Cluster expansion of a lattice gas on the half-garnet lattice: how to share the energy among clusters

The infinite half-garnet lattice has sites (3,0,−2), (2,1,0), (−2,3,0), (0,2,1), (1,0,2), (0,−2,3), repeated with periods (4,4,4), (4,−4,4) and (−4,4,4), with metric R² = x² + y² + z². Each site has an occupation n = 0 or 1, and H = Σ V nᵢnⱼ + Σ W nᵢnⱼnₖ − Σ μ nᵢ, counting each pair once, with couplings labelled by symmetry class. W acts on every image of the equilateral triangle (2,1,0), (0,2,1), (1,0,2) (2/3 per site).

class | R² | example | pairs per site
1 | 6 | (2,1,0) to (0,2,1) | 2

Bound the ground-state energy per site, E₀, for (V₁, W, μ) = (4, 1, 7), (3, 1, 7) and (8, −4, 25).

With spatial averages θ = ⟨n⟩, P = ⟨nᵢnⱼ⟩ and T = ⟨nᵢnⱼnₖ⟩, the energy per site is E = 2V₁P₁ + (2/3)WT − μθ. If a cluster's energy ε averages to E over its symmetry images, then E₀ ≥ min ε. Equal shares divide each coefficient by the number of such terms in the cluster. Optimized shares, from a linear program, move weight between terms that are congruent under the lattice's symmetries. Consistent marginals also allow differences of congruent products that are not in H, which average to zero too. Every bound is checked exactly on all states. The clusters need not be nested, and a site's letter also stands for its value.

sites | cluster | terms in θ, P₁, T | states up to symmetry
5 | a (3,0,−2), b (4,2,−1), c (2,1,0), d (0,2,1), e (1,0,2) | 5, 6, 2 | 14
6 | a (−2,−3,−4), b (−4,−2,−3), c (−3,−4,−2), d (2,1,0), e (0,2,1), f (1,0,2) | 6, 6, 2 | 16
7 | a (3,0,−2), b (4,2,−1), c (2,1,0), d (−2,3,0), e (0,2,1), f (1,0,2), g (−1,4,2) | 7, 9, 3 | 72
9 | a (3,0,−2), b (4,2,−1), c (2,1,0), d (−2,3,0), e (0,2,1), f (1,0,2), g (−1,4,2), k (0,−2,3), l (2,−1,4) | 9, 12, 4 | 104
12 | a (2,−1,−4), b (4,−2,−3), c (3,0,−2), d (5,4,−2), e (4,2,−1), f (−2,3,0), g (6,3,0), k (0,2,1), l (1,0,2), m (−1,4,2), o (0,−2,3), p (2,−1,4) | 12, 14, 4 | 1072

The 5-site cluster can be checked by hand. The table below lists its states up to symmetry, with their sums of the terms in θ, P₁, T, and their energies.
For (4, 1, 7), equal shares for (θ, P₁, T) are (−7/5, 4/3, 1/3), which gives ε₁ ≥ −44/15. Adding (7/30)(a + b + d + e) − (14/15)c, which averages to 0, gives ε₁′ ≥ −7/3.
For (3, 1, 7), equal shares are (−7/5, 1, 1/3), which gives ε₂ ≥ −18/5. Adding (1/15)(a + b + d + e) − (4/15)c + (1/3)(ab + de) − (1/6)(ac + bc + cd + ce), which averages to 0, gives ε₂′ ≥ −8/3.
For (8, −4, 25), equal shares are (−5, 8/3, −4/3), which gives ε₃ ≥ −44/3. Adding (3/2)(ab + de) − (3/4)(ac + bc + cd + ce), which averages to 0, gives ε₃′ ≥ −35/3.

abcde | sums of its terms | 15ε₁ | 6ε₁′ | 15ε₂ | 6ε₂′ | 3ε₃ | 12ε₃′
00000 | 0, 0, 0 | 0 | 0 | 0 | 0 | 0 | 0
00001 | 1, 0, 0 | −21 | −7 | −21 | −8 | −15 | −60
00011 | 2, 1, 0 | −22 | −6 | −27 | −8 | −22 | −70
00100 | 1, 0, 0 | −21 | −14 | −21 | −10 | −15 | −60
00101 | 2, 1, 0 | −22 | −13 | −27 | −13 | −22 | −97
00111 | 3, 3, 1 | 2 | −2 | −13 | −6 | −25 | −100
01001 | 2, 0, 0 | −42 | −14 | −42 | −16 | −30 | −120
01010 | 2, 0, 0 | −42 | −14 | −42 | −16 | −30 | −120
01011 | 3, 1, 0 | −43 | −13 | −48 | −16 | −37 | −130
01101 | 3, 2, 0 | −23 | −12 | −33 | −16 | −29 | −134
01110 | 3, 2, 0 | −23 | −12 | −33 | −16 | −29 | −134
01111 | 4, 4, 1 | 1 | −1 | −19 | −9 | −32 | −137
11011 | 4, 2, 0 | −44 | −12 | −54 | −16 | −44 | −140
11111 | 5, 6, 2 | 25 | 10 | −5 | −2 | −35 | −140

For (4, 1, 7), take particles only where x ≡ 1 mod 2 (6-site cell, space group I4₁22). Its moments (θ, P₁, T) are (1/3, 0, 0), so E₀ ≤ −7/3. The table gives a lowest state of each cluster under equal shares, and its lower bounds. Gaps, in brackets, are relative to the ordering energy (a uniformly random configuration’s energy minus this one’s), −17/12 + 7/3 = 11/12. Consistent marginals gain nothing over optimized shares on these clusters. An entry “same” repeats the bound to its left.

sites | lowest state | equal | optimized
5 | 11011 | −44/15 (65%) | −7/3
6 | 001001 | −7/3 | same
7 | 1101011 | −29/9 (97%) | −7/3
9 | 011100111 | −8/3 (36%) | −7/3
12 | 011100110111 | −50/21 (5.2%) | −7/3

So E₀ = −7/3. On 5 sites equal shares pick 11011, which, averaged over the cluster's symmetries, gives ⟨c⟩ = 0 but ⟨a⟩ = 1, although these are congruent.

For (3, 1, 7), take vacancies only where z ≡ 1 mod 2 (6-site cell, space group I4₁22). Its moments are (2/3, 1/3, 0), so E₀ ≤ −8/3. Gaps, in brackets, are relative to the ordering energy, −23/12 + 8/3 = 3/4. Consistent marginals gain nothing over optimized shares on these clusters.

sites | lowest state | equal | optimized
5 | 11011 | −18/5 (124%) | −8/3
6 | 011011 | −8/3 | same
7 | 1101011 | −11/3 (133%) | −8/3
9 | 011100111 | −19/6 (67%) | −8/3
12 | 011100110111 | −62/21 (38%) | −8/3

So E₀ = −8/3. On 5 sites equal shares pick 11011, which gives ⟨ac⟩ = 0 but ⟨ab⟩ = 1.

For (8, −4, 25), take the full lattice. Its moments are (1, 1, 1), so E₀ ≤ −35/3. Gaps, in brackets, are relative to the ordering energy, −53/6 + 35/3 = 17/6. Consistent marginals gain nothing over optimized shares on these clusters.

sites | lowest state | equal | optimized
5 | 11011 | −44/3 (106%) | −35/3
6 | 111111 | −35/3 | same
7 | 1101011 | −901/63 (93%) | −35/3
9 | 110101111 | −121/9 (63%) | −35/3
12 | 110111101111 | −547/42 (48%) | −35/3

So E₀ = −35/3.

The linear programs for the two largest clusters took 0.05 s on 9 sites and 0.4 s on 12 sites.